Lehmann's bounds on four ¹A′ levels of LiHeH⁴⁺ (isosceles triangle with apex angle 30°, R = 1.25 bohr)

Two electrons move in the continuum around fixed nuclei: Li and He are each a distance R from H, at an angle of 30°, where R = 1.25. In atomic units Ĥ = h₁ + h₂ + 1/r₁₂, with h = −∇²/2 − 3/r_Li − 1/r_H − 2/r_He. Energies omit the nuclear repulsion, 6/0.647 + 2/1.25 + 3/1.25 ≈ 13.27. The point group is Cs, with Li at (0.34, 0, 0), H at (−0.65, −0.77, 0) and He at (−0.18, 0.39, 0). In the sector ¹A′ (totally symmetric), the levels are E₀ ≤ E₁ ≤ …, with each multiplet counted once. Enclose the lowest few together.

Energy bounds are rounded outwards (lower ones and ρ down, upper ones up), and certified gaps are rounded up. Heights above E₀ and their percentages come from the printed bounds.

The states of h below −1.4 are counted by the eigenvalues above 1 of its Birman–Schwinger kernel. Expanding that in 1518 Sturmians, with a bound on the rest, shows that eigenvalue number 15 is at most 0.925, so there are only 14: 10×a′ + 4×a″. Gaussian orbitals |i⟩ approximate those, and 7×a′ + 3×a″ more allow for correlation. Bounds on their residuals prove h ≥ Σ eᵢ|i⟩⟨i| − 1.4(1 − P), where P projects on all 24. These are the main ones used below, with their radius about the centre of charge, their mean inverse distance from each kind of centre (which shows where they sit) and their e:

orbital | √⟨r²⟩ | ⟨1/r_Li⟩ | ⟨1/r_H⟩ | ⟨1/r_He⟩ | e
1a′ | 0.572 | 2.93 | 0.83 | 1.96 | −8.638
2a′ | 0.902 | 1.63 | 0.79 | 1.89 | −4.646
3a′ | 1.13 | 1.04 | 1.42 | 1.03 | −3.971
4a′ | 1.6 | 0.98 | 0.57 | 0.85 | −3.012
5a′ | 1.8 | 0.76 | 0.84 | 0.70 | −2.168
6a′ | 1.9 | 0.66 | 0.70 | 0.74 | −2.100
7a′ | 2.2 | 0.64 | 0.48 | 0.65 | −1.923

Without repulsion a configuration has its bare energy, the sum of its e. A state with an electron outside P is only known to lie above −8.638 − 1.4 = −10.038, a ceiling on every bound from these orbitals. Bazley's projection restores part of the repulsion: by Cauchy–Schwarz, 1/r₁₂ is at least the operator that is (Q r₁₂ Q)⁻¹ on a set Q of configurations and 0 elsewhere, so that replacement lowers every level.

Alone in Q, a configuration is lifted by 1/⟨r₁₂⟩, which is less than its true ⟨1/r₁₂⟩, while the others stay at their bare energies. The lowest few are:

sector | configuration | bare | ⟨r₁₂⟩ | bare + 1/⟨r₁₂⟩ | ⟨1/r₁₂⟩
¹A′ | (1a′)² | −8.638 − 8.638 = −17.276 | 0.6840 | −15.81 | 1.95
¹A′ | 1a′ 2a′ | −8.638 − 4.646 = −13.284 | 0.8485 | −12.11 | 1.64
¹A′ | 1a′ 3a′ | −8.638 − 3.971 = −12.609 | 1.167 | −11.75 | 1.12
¹A′ | 1a′ 4a′ | −8.638 − 3.012 = −11.650 | 1.469 | −10.97 | 0.949
¹A′ | 1a′ 5a′ | −8.638 − 2.168 = −10.806 | 1.766 | −10.24 | 0.738
¹A′ | 1a′ 6a′ | −8.638 − 2.100 = −10.738 | 1.931 | −10.22 | 0.677
¹A′ | 1a′ 7a′ | −8.638 − 1.923 = −10.561 | 2.024 | −10.07 | 0.630

That projection supplies a ρ ≤ Eₙ. Take the lowest n Ritz functions ψ of K correlated Gaussians, with upper bounds λ and residuals r = (Ĥ − λ)ψ. If their matrix of (Ĥ − x)(Ĥ − ρ) has k negative eigenvalues, then at least k levels lie between x and ρ, so Eₙ₋ₖ > x. That is Lehmann's bound. Even with half its kinetic energy, h is certified to stay above −13.5. So with T the electrons' kinetic energy and any s > 0, Ĥ + c ≥ (T + s)/2 for c = 27 + s/2. Dividing the product by Ĥ + c gives a weighted bound, in which (ρ + c)μ takes the place of ‖r‖² when x is near λ, for a certified μ ≥ 2⟨r|(T + s)⁻¹|r⟩. For comparison, "one by one" estimates the gap from applying that to single functions from the top down, each taking as its ρ the better of the result for the level above and Bazley's bound on it.

¹A′ has 17·18/2 (a′⊗a′) + 7·8/2 (a″⊗a″) = 181 configurations. With Q made from the lowest orbitals:

orbitals | size of Q | E₀ ≥ | E₁ ≥ | E₂ ≥ | E₃ ≥ | E₄ ≥
1 | 1 | −15.815 | −13.284 | −12.609 | −11.650 | −10.806
2 | 3 | −15.781 | −12.609 | −12.087 | −11.650 | −10.806
3 | 6 | −15.770 | −12.088 | −11.736 | −11.650 | −10.806
4 | 7 | −15.765 | −12.087 | −11.736 | −11.650 | −10.806
6 | 16 | −15.729 | −12.074 | −11.728 | −10.926 | −10.738
9 | 31 | −15.723 | −12.040 | −11.721 | −10.922 | −10.545
14 | 65 | −15.710 | −12.034 | −11.695 | −10.896 | −10.224
19 | 112 | −15.689 | −11.971 | −11.676 | −10.890 | −10.179
24 | 181 | −15.567 | −11.886 | −11.618 | −10.819 | −10.164

Take n = 4, ρ = −10.164, s = 5 and c = 29.5. In brackets is each Ritz value's gap to its weighted lower bound, with both rounded outwards:

K | λ₀ | λ₁ | λ₂ | λ₃ | seconds
8 | −15.178 (7.948) | −11.338 (8.616) | −11.084 (6.726) | −10.460 (6.469) | 0.4
16 | −15.351 (1.031) | −11.668 (4.384) | −11.312 (3.406) | −10.679 (3.463) | 0.7
32 | −15.423 (0.193) | −11.755 (1.028) | −11.526 (1.198) | −10.748 (1.646) | 1.5
64 | −15.441 (0.046) | −11.789 (0.226) | −11.565 (0.283) | −10.773 (0.519) | 3.8
128 | −15.4451 (0.0078) | −11.797 (0.043) | −11.573 (0.059) | −10.781 (0.097) | 12
256 | −15.44585 (0.00100) | −11.7985 (0.0072) | −11.5750 (0.0096) | −10.782 (0.017) | 41

At K = 256, the certified gaps compare with the estimates from the matrix's diagonal alone:

level | ‖r‖²/(ρ − λ) | unweighted gap | μ(ρ + c)/(ρ − λ) | weighted gap | one by one
E₀ | 2.29/5.28185 ≈ 0.43 | 0.46 | 0.000271·19.336/5.28185 ≈ 0.00099 | 0.00100 | 0.0013
E₁ | 2.29/1.6345 ≈ 1.4 | 2.5 | 0.000597·19.336/1.6345 ≈ 0.0071 | 0.0072 | 0.052
E₂ | 2.34/1.4110 ≈ 1.7 | 1.7 | 0.000688·19.336/1.4110 ≈ 0.0094 | 0.0096 | 0.017
E₃ | 2.15/0.618 ≈ 3.5 | 2.5 | 0.000525·19.336/0.618 ≈ 0.016 | 0.017 | 0.016

level | leading configurations (uncertified) | best enclosure | height above E₀
E₀ | (1a′)² 98% | [−15.44685, −15.44585] | —
E₁ | 1a′ 2a′ 91% | [−11.8057, −11.7985] | [3.64015, 3.64835] (±0.11%)
E₂ | 1a′ 3a′ 92% | [−11.5846, −11.5750] | [3.86125, 3.87185] (±0.14%)
E₃ | 1a′ 4a′ 93% | [−10.799, −10.782] | [4.64685, 4.66485] (±0.19%)